A renormalized lower bound for the spin-1 XYZ chain with single-ion anisotropy

Each site n ∈ ℤ has a spin Sₙ of length 1 (ħ = 1), and

H = Σₙ [SˣₙSˣₙ₊₁ + 0.75 SʸₙSʸₙ₊₁ + 2 SᶻₙSᶻₙ₊₁ − (Sᶻₙ)²].

Bound the ground-state energy per site, e, by consistent marginals that a matrix-product tensor compresses.

Bounds are rounded outwards (lower ones down, upper ones up). Gaps come from the printed numbers.

Turning every second spin by π about y makes the summand −SˣₙSˣₙ₊₁ + 0.75 SʸₙSʸₙ₊₁ − 2 SᶻₙSᶻₙ₊₁ − (Sᶻₙ)², and all below is in that frame. Take the matrix-product state with A(+) = [[6, 0], [0, 0]], A(0) = [[0, 2], [2, 0]] and A(−) = [[0, 0], [0, 1]]. On the entries 11, 12, 22 of a symmetric M, its transfer map M → ΣAMAᵀ is [[36, 0, 4], [0, 4, 0], [4, 0, 1]], with leading eigenvalue (37 + √1289)/2 ≈ 36.45. Contracting with the fixed point [[0.899, 0], [0, 0.101]] (shown rounded) on both sides gives ⟨SˣₙSˣₙ₊₁⟩ = 0.11108, ⟨SʸₙSʸₙ₊₁⟩ = −0.11108, ⟨SᶻₙSᶻₙ₊₁⟩ = 0.96314 and ⟨(Sᶻₙ)²⟩ = 0.97555, so e ≤ −3.0962. Bond dimension χ = 32 gives e ≤ −3.09761. The best product state found has −3.00000, which puts the correlation energy at about 0.09761. Gaps to −3.09761, in brackets below, are fractions of that.

Minimizing the energy over density matrices of a window whose left and right marginals agree gives e ≥ −3.446 on 2 sites (357%), −3.124 on 3 (27%), −3.1073 on 4 (9.9%) and −3.0993 on 5 (1.7%), the last in 1 s.

Beyond four sites, keep only ω = (1⊗W⊗1)ρ(1⊗W⊗1)ᵀ, of side 9χ², where W sends the inner spins to the product of their matrices: ++ → [[36, 0], [0, 0]], +0 → [[0, 12], [0, 0]], +− → [[0, 0], [0, 0]], 0+ → [[0, 0], [12, 0]], 00 → [[4, 0], [0, 4]], 0− → [[0, 2], [0, 0]], −+ → [[0, 0], [0, 0]], −0 → [[0, 0], [2, 0]], −− → [[0, 0], [0, 1]], and so on. If R and L multiply in one more spin's matrix on the right and on the left, the next length's ω′ ⪰ 0 has tr_right ω′ = (1⊗R)ω(1⊗R)ᵀ and tr_left ω′ = (L⊗1)ω(L⊗1)ᵀ. The state is also averaged over the rotation by π about z and the rotation by π about x, which the four-site ρ must respect. The true state meets all these conditions whatever the tensor, so each entry below is a lower bound on e. A column ends when it stalls, closes the gap or grows costly.

sites | side of ρ | the tensor above | a χ = 3 tensor with energy −3.09752
6 | 729 | −3.09837 (0.78%), 0.2 s | −3.09825 (0.66%), 1 s
8 | 6561 | −3.09808 (0.48%), 0.2 s | −3.09789 (0.29%), 3 s
12 | 3¹² | −3.09807 (0.47%), 0.5 s | −3.09788 (0.28%), 7 s
16 | 3¹⁶ | −3.09807 (0.47%), 0.7 s | −3.09788 (0.28%), 11 s

Compression leaves a gap of 0.00027 at best in this table, 6.3 times smaller than the 0.00169 of five full sites. A random χ = 2 tensor gives −3.09832 (0.73%) on 12 sites. Altogether −3.09788 ≤ e ≤ −3.09761. The lower bound comes from the table's entry for 12 sites and χ = 3, and the upper from the state with χ = 32, by separate certificates that are not printed.

uncertified mean, in the turned frame | optimum on 12 sites, χ = 3 | a trial state of large χ
SˣₙSˣₙ₊₁ | 0.1160 | 0.1151
SʸₙSʸₙ₊₁ | −0.1130 | −0.1121
SᶻₙSᶻₙ₊₁ | 0.9612 | 0.9617
(Sᶻₙ)² | 0.9747 | 0.9750